Cutting a C₂₂H₁₆ hydrocarbon with four hexagons into fragments: lower bounds in the Hubbard model

The molecule is C₂₂H₁₆, with the SMILES C=Cc1cc2cccc(-c3ccccc3)c2c2ccccc12. Its 22 carbons, numbered in that order, have one π orbital each, and the 25 bonds are 1–2–…–15, 16–17–…–22, 3–22, 5–16, 9–16, 10–15 and 17–22. The Hamiltonian is H = −t Σ hᵢⱼ + U Σ nᵢ↑nᵢ↓, where hᵢⱼ = Σσ (c†ᵢσ cⱼσ + h.c.) hops along a bond. Here t = 1 and U = 2, so energies are in units of t.

We bound E₀, the lowest energy of this finite lattice model with 22 π electrons, using interacting pieces of at most six atoms.

Bounds are rounded outwards (lower ones down, upper ones up), unless marked “about”. Gaps and percentages come from the printed numbers.

From above, the best determinant found, which breaks spin symmetry with |n↑ − n↓| up to 0.26, gives −19.291 and a matrix-product state of bond dimension 300 gives E₀ ≤ −20.757, with a hopping energy of −28.8. For a lower bound, put xᵢ = nᵢ − 1 and qᵢ = xᵢ²/2. Since Σxᵢ = 0, the on-site terms equal 2Σqᵢ. If H is cut into pieces, E₀ is at least the sum of their lowest eigenvalues, each taken over all electron numbers N and spins S (Anderson's bound).

Start with the bonds. Each term is shared equally among those of the 25 pieces that contain it. Like pieces share a row.

piece | how many | N, S | energy ≥
−h₁₂ + 2q₁ + q₂ | 1 | 2, 0 | −1.3861
−h₂₃ + q₂ + (2/3)q₃ | 9 | 2, 0 | −1.6263
−h₃,₂₂ + (2/3)(q₃ + q₂₂) | 6 | 2, 0 | −1.6943
−h₆₇ + q₆ + q₇ | 9 | 2, 0 | −1.5616

So E₀ ≥ −1.3861 − 9×1.6263 − 6×1.6943 − 9×1.5616 = −40.2430. The pieces' ground states disagree: ⟨q₂⟩ is 0.162 in {1, 2} but 0.199 in {2, 3} (the symmetry-averaged trial state has 0.165). Moving a little of a term to the piece where it contributes the higher energy raises the sum.

The next table tunes the shares, then adds a free-electron piece that spans the whole graph (its minimum is −Σ|one-electron levels|), and then lets overlapping pieces trade terms Sᵢ·Sⱼ, xᵢxⱼ and longer hops that cancel in the sum. A piece that lies inside a larger one is dropped. A linking piece is a bond that those rings miss, with its neighbours if that makes at most six.

pieces | how many | atoms in each | equal | tuned | free piece | trades | gap/hopping energy | seconds
bonds | 25 | 2 | −40.25 | −40.20 | −27.48 | −27.48 | 23% | 5.0
stars (an atom and its neighbours) | 21 | 3–4 | −25.22 | −23.39 | −23.28 | −23.20 | 8.5% | 8.6
connected triples | 35 | 3 | −27.64 | −26.11 | −24.14 | −24.05 | 11% | 15
hexagons with linking pieces | 6 | 5–6 | −23.98 | −23.39 | −22.54 | −22.31 | 5.4% | 30
connected sets of four | 58 | 4 | −28.10 | −23.09 | −23.00 | −22.21 | 5.0% | 83
bonds with all their neighbours | 24 | 4–6 | −25.47 | −22.88 | −22.79 | −21.62 | 3.0% | 89

For the bonds with all their neighbours, the three steps remove 55%, 2% and 25% of the equal shares' gap. The connected sets of four end above the hexagons with linking pieces, although the latter have up to six atoms. Without the free piece, the tuned bonds do worse than simply dropping U, which gives about −30.29.

Here is a whole certificate on the hexagons with linking pieces, with the shares from the column “free piece” rounded. A piece's slack is its mean in the trial state less its bound.

piece | copies | N, S | energy ≥ | slack
−h₁₂ − 0.8h₂₃ − 0.4(h₃₄ + h₃,₂₂) + 2(q₁ + q₂ + q₃) + 0.1q₄ + 0.5q₂₂ | 1 | 5, 1/2 | −2.211 | 0.157
−0.3(h₃₄ + h₅,₁₆) − 0.5h₄₅ − 0.2h₁₆,₁₇ + 1.9q₄ + 1.1q₅ + 1.2q₁₆ + 0.3q₁₇ | 1 | 5, 1/2 | −0.918 | 0.374
−0.5h₅₆ − 0.1h₅,₁₆ − 0.9(h₆₇ + h₇₈) − 0.4h₈₉ + 0.9q₅ + 2(q₆ + q₇) + 2.1q₈ | 1 | 6, 0 | −2.297 | 0.162
−0.3h₈₉ − 0.7h₉,₁₀ − 0.4h₉,₁₆ − 0.5(h₁₀,₁₁ + h₁₀,₁₅) − 0.1q₈ + 2q₉ + 1.8q₁₀ + 0.8q₁₆ | 1 | tie, 5 to 7 electrons | −1.883 | 0.277
−0.4(h₁₀,₁₁ + h₁₀,₁₅) − 0.9(h₁₁,₁₂ + h₁₄,₁₅) − (h₁₂,₁₃ + h₁₃,₁₄) + 0.2q₁₀ + 2(q₁₁ + q₁₂ + q₁₃ + q₁₄ + q₁₅) | 1 | 6, 0 | −3.997 | 0.096
−0.6(h₁₇,₁₈ + h₂₁,₂₂) − 0.3h₁₇,₂₂ − (h₁₈,₁₉ + h₁₉,₂₀) − 0.9h₂₀,₂₁ + 1.7q₁₇ + 2(q₁₈ + q₁₉ + q₂₀ + q₂₁) + 1.5q₂₂ | 1 | 6, 0 | −3.597 | 0.297
−0.2h₂₃ − 0.3(h₃₄ + h₈₉ + h₉,₁₀) − 0.6(h₃,₂₂ + h₅,₁₆ + h₉,₁₆) − 0.5(h₄₅ + h₅₆) − 0.1(h₆₇ + h₇₈ + h₁₀,₁₁ + h₁₀,₁₅ + h₁₁,₁₂ + h₁₄,₁₅ + h₂₀,₂₁) − 0.8h₁₆,₁₇ − 0.4(h₁₇,₁₈ + h₂₁,₂₂) − 0.7h₁₇,₂₂ | 1 | free | −7.698 | 0.481

So E₀ ≥ −2.211 − 0.918 − 2.297 − 1.883 − 3.997 − 3.597 − 7.698 = −22.601. The slacks add up to 1.844, which is this certificate's gap, and 26% of that lies in the free piece. The best entry in the table of all the cuts gives −21.62 ≤ E₀ ≤ −20.757.